Ranking seven arrangements of two electrons on six charges 1/2 at R = 3 bohr

Two electrons (three for doublets and quartets) move in the continuum around fixed charges Z = 1/2, 1/2, 1/2, 1/2, 1/2 and 1/2. In atomic units Ĥ is the sum of h = −∇²/2 − ΣZ/r for each electron and the Coulomb energies among the electrons and among the centres. With R = 3, the shapes are:
(a) X(1), X(2), X(3), X(4), X(5) and X(6) lie on a line in that order, with spacing R (D∞h)
(b) X(1) and X(2) are the poles of a regular octahedron with every edge R, and X(3), X(4), X(5) and X(6) go round its equator (Oh)
(c) X(2), X(3), X(4), X(5) and X(6) go round a regular pentagon, at a distance R from X(1) at its centre (D5h)
(d) X(1), X(2), X(3), X(4), X(5) and X(6) go round a regular hexagon of side R (D6h, in the xy plane, with X(1) at (3.00, 0, 0))
(e) X(2) and X(3) are the poles of a trigonal bipyramid and X(4), X(5) and X(6) its equator, all at a distance R from X(1) at its centre (D3h)
(f) a right triangular prism with every edge R has X(1), X(2) and X(3) at its base, and X(4), X(5) and X(6) above them in that order (D3h)
(g) X(1), X(2) and X(3) form an equilateral triangle of side 2R, and X(4), X(5) and X(6) are the midpoints of the sides opposite them, in that order (D3h)
How are their lowest singlets, triplets, doublets and quartets ordered?

Bounds are rounded outwards (lower ones down, upper ones up). Widths come from the printed bounds.

Each shape's own Coulomb energy, and certified bounds on its lowest one-electron levels, are:

shape | centres' energy | lower bounds on the levels of h
(a) | 5·(1/4)/3 + 4·(1/4)/6 + 3·(1/4)/9 + 2·(1/4)/12 + (1/4)/15 = 0.725 | 1σg −0.6982, 1σu −0.6281, 2σg −0.5487
(b) | 12·(1/4)/3 + 3·(1/4)/4.243 ≈ 1.177 | 1a₁g −1.0615, 1t₁u −0.7584, 1eg −0.5186
(c) | 5·(1/4)/3 + 5·(1/4)/3.527 + 5·(1/4)/5.706 ≈ 0.990 | 1a₁′ −0.9322, 1e₁′ −0.7125, 1a₂″ −0.5559
(d) | 6·(1/4)/3 + 6·(1/4)/5.196 + 3·(1/4)/6 ≈ 0.914 | 1a₁g −0.8350, 1e₁u −0.6997, 1a₂u −0.5180
(e) | 5·(1/4)/3 + 6·(1/4)/4.243 + 3·(1/4)/5.196 + (1/4)/6 ≈ 0.956 | 1a₁′ −0.9228, 1a₂″ −0.6795, 1e′ −0.6578
(f) | 9·(1/4)/3 + 6·(1/4)/4.243 ≈ 1.104 | 1a₁′ −1.0038, 1a₂″ −0.7648, 1e′ −0.7198
(g) | 9·(1/4)/3 + 3·(1/4)/5.196 + 3·(1/4)/6 ≈ 1.019 | 1a₁′ −0.9480, 1e′ −0.7273, 1a₂″ −0.5615

The electrons' repulsion is positive, so filling those levels gives a lower bound, called bare. Bazley's bound restores part of the repulsion, by the Cauchy–Schwarz inequality 1/r₁₂ ≥ (Q r₁₂ Q)⁻¹ on a set Q of orbital pairs. Correlated Gaussians give the upper bound. If that lies below Bazley's bound ρ on the next level of the same symmetry (or a later one, if several are treated together), their residual, weighted by the inverse kinetic energy, gives a third lower bound (Temple and Lehmann). The lowest singlet has no node and so is totally symmetric, while for other spins the lower bounds are taken over every symmetry and Gaussians are tried in the likeliest. The leading configurations' weights are uncertified. Energies below include the centres' own, unrounded. Each enclosure's width is divided by the difference between the table's highest and lowest upper bounds, and braces group overlapping enclosures.

singlet | lowest found | bare | Bazley | best enclosure | width
(a) | ¹Σg⁺ (1σg)² 51% | −0.672 | −0.453 | [−0.4507334, −0.4507182] | 0.013%
(b) | ¹A₁g (1a₁g)² 91% | −0.947 | −0.573 | [−0.5654864, −0.5654598] | 0.023%
(c) | ¹A₁′ (1a₁′)² 86% | −0.875 | −0.535 | [−0.52858332, −0.52857850] | 0.0042%
(d) | ¹A₁g (1a₁g)² 86% | −0.757 | −0.486 | [−0.4832408, −0.4832265] | 0.012%
(e) | ¹A₁′ (1a₁′)² 87% | −0.890 | −0.544 | [−0.536394, −0.536222] | 0.15%
(f) | ¹A₁′ (1a₁′)² 91% | −0.905 | −0.554 | [−0.54787053, −0.54786853] | 0.0017%
(g) | ¹A₁′ (1a₁′)² 88% | −0.877 | −0.535 | [−0.52895644, −0.52894723] | 0.0080%

So (b) < (f) < (e) < (g) < (c) < (d) < (a), with (b) the lowest of these by at least 0.01758927. Of 21 comparisons with the upper bounds, the bare bounds settle 0, Bazley's 20 and the best 21. Without the centres' energy the order is (b) < (f) < (g) < (c) < (e) < (d) < (a).

triplet | lowest found | bare | Bazley | best enclosure | width
(a) | ³Σu⁺ 1σg 1σu 87% | −0.602 | −0.447 | [−0.44508860, −0.44507902] | 0.012%
(b) | ³T₁u 1a₁g 1t₁u 96% | −0.644 | −0.372 | [−0.3675492, −0.3675125] | 0.047%
(c) | ³E₁′ 1a₁′ 1e₁′ 95% | −0.655 | −0.416 | [−0.4131514, −0.4131380] | 0.017%
(d) | ³E₁u 1a₁g 1e₁u 96% | −0.622 | −0.414 | [−0.4122671, −0.4122158] | 0.066%
(e) | ³A₂″ 1a₁′ 1a₂″ 95% | −0.647 | −0.407 | [−0.402270, −0.402115] | 0.20%
(f) | ³A₂″ 1a₁′ 1a₂″ 97% | −0.666 | −0.409 | [−0.40483550, −0.40483186] | 0.0047%
(g) | ³E′ 1a₁′ 1e′ 95% | −0.656 | −0.413 | [−0.4103686, −0.4102989] | 0.090%

So (a) < (c) < (d) < (g) < (f) < (e) < (b), with (a) the lowest of these by at least 0.03192762. Of 21 comparisons with the upper bounds, the bare bounds settle 0, Bazley's 18 and the best 21. Without the centres' energy the order is (b) < (f) < (g) < (c) < (e) < (d) < (a).

doublet | lowest found | bare | Bazley | best enclosure | width
(a) | ²Σu⁺ | −1.300 | −0.717 | [−0.717, −0.7108] | 14%
(c) | ²E₁′ | −1.587 | −0.758 | [−0.758, −0.7487] | 22%
(g) | ²E′ | −1.604 | −0.763 | [−0.763, −0.7540] | 21%

No doublet was sought for (f), and none was enclosed for (b), (d) or (e). For the others {(g), (c)} < (a). Of 3 comparisons with the upper bounds, the bare bounds settle 0, Bazley's 2 and the best 2. Without the centres' energy the order is (g) < (c) < (a).

quartet | lowest found | bare | Bazley | best enclosure | width
(a) | ⁴Σu⁺ | −1.150 | −0.685 | [−0.685, −0.6806] | 5.3%
(b) | ⁴T₁g | −1.402 | −0.617 | [−0.617, −0.6080] | 11%
(c) | ⁴A₂′ | −1.368 | −0.678 | [−0.678, −0.67383] | 5.0%
(d) | ⁴A₂g | −1.321 | −0.696 | [−0.696, −0.69082] | 6.3%
(g) | ⁴A₂′ | −1.384 | −0.685 | [−0.685, −0.68132] | 4.4%

No quartet was sought for (f), and none was enclosed for (e). For the others (d) < {(a), (g)} < (c) < (b), with (d) the lowest of these by at least 0.00582. Of 10 comparisons with the upper bounds, the bare bounds settle 0, Bazley's 9 and the best 9. Without the centres' energy the order is (b) < (g) < (c) < (d) < (a).